Rydberg blockade on a 16-site patch of the triangular lattice, at detuning Δ = 1.5

16 atoms sit on a triangular grid of spacing 1 (dots are empty):
   1   2   .   .
 3   4   5   6   .
   7   8   9  10
 .  11  12  13  14
   .  15  16   .
A radius of 1.9 blockades 56 pairs. No such pair may be doubly excited. In units of half the Rabi frequency, H = −Σ σˣᵢ − Δk on the allowed configurations, where k counts excited atoms and Δ = 1.5. Bound the lowest energy E₀.

Bounds, including those on Hψ/ψ, ⟨k⟩ and the cliques' levels, are rounded outwards (lower ones down, upper ones up). Widths come from the printed bounds.

Keeping the blockade only inside the cliques {1,3,4,7}, {2,5,6,8}, {9,10,13,14}, {11,12,15,16} enlarges the space, which can only lower the energy. Each clique is then a superatom whose drive grows as √size, with lowest level −(1.5 + √(2.25 + 4×4))/2 > −2.887, so E₀ ≥ −4×2.887 = −11.548.

Off-diagonal elements are ≤ 0, so E₀ ≥ min Hψ/ψ for any ψ > 0 (Barta). The N(k) configurations with k excitations leave at most F(k) atoms free to be excited. Take ψ = 0.72ᵏ. Then Hψ/ψ (last column) is lowest for an excited set that leaves the most free:
k | N | such a set | its free atoms | F | −k/0.72 − 1.5k − 0.72F ≥
0 | 1 | {} | {1…16} | 16 | −11.52
1 | 16 | {14} | {1…8,11,12,15} | 11 | −10.81
2 | 64 | {6,14} | {1,3,4,7,11,12,15} | 7 | −10.82
3 | 70 | {6,14,15} | {1,3,4,7} | 4 | −11.55
4 | 17 | {1,6,11,14} | {} | 0 | −11.56
So this ψ gives E₀ ≥ −11.56. From above, ψ = 0.85ᵏ weights the rows by N×0.7225ᵏ ≈ 1, 11.6, 33.4, 26.4, 4.63. The unrounded weights give ⟨k⟩ ≥ 2.287, so E₀ ≤ −(1.5 + 2/0.85)⟨k⟩ ≤ −8.81.

Now let ψ be any function of k. Barta gives E₀ ≥ −11.27 if every ratio r(k) = ψ(k+1)/ψ(k) has F(k)r(k) ≤ 11.27 − 1.5k − k/r(k−1). Rounding each down:
  r(0) = 11.27/16 → 0.7043
  r(1) = (11.27 − 1.5 − 1/0.7043)/11 → 0.7591
  r(2) = (11.27 − 3 − 2/0.7591)/7 → 0.805
  r(3) = (11.27 − 4.5 − 3/0.805)/4 → 0.7608
and finally 11.27 − 6 − 4/0.7608 ≈ 0.012 ≥ 0. This is a tridiagonal eigenproblem with squared off-diagonals (k+1)F(k) = 16, 22, 21, 16. Rayleigh's upper bound replaces F(k) by its mean (k+1)N(k+1)/N(k), giving 16, 2²×64/16 ≈ 16.0, 3²×70/64 ≈ 9.84, 4²×17/70 ≈ 3.89.

Barta's and Rayleigh's bounds, each optimized separately, with parameters counted after symmetry and widths relative to the 3.5086 that driving provably gains below −6:
  ψ(k), from the two tridiagonal eigenvalues (4 parameters): [−11.2670, −8.9558], 66%
  a factor per excited atom (16 parameters): [−11.5441, −9.4361], 60%
  × a function of k (19 parameters): [−10.5281, −9.4482], 31%
  × a factor per free atom (35 parameters, 0.1 s): [−9.7972, −9.4972], 8.6%
  × pair factors at distance 2 in the blockade graph (82 parameters, 0.2 s): [−9.5979, −9.5053], 2.6%
  eigenvector (all 168 configurations): [−9.5087, −9.5086]

Elsewhere ψ(k) gives [−3.23, −2.95] at Δ = −4, [−7.69, −6.19] at Δ = 0, [−12.71, −10.26] at Δ = 2 and [−80.79, −80.19] at Δ = 20. For large Δ the ends approach −4Δ − 16/Δ and −4Δ − 3.89/Δ.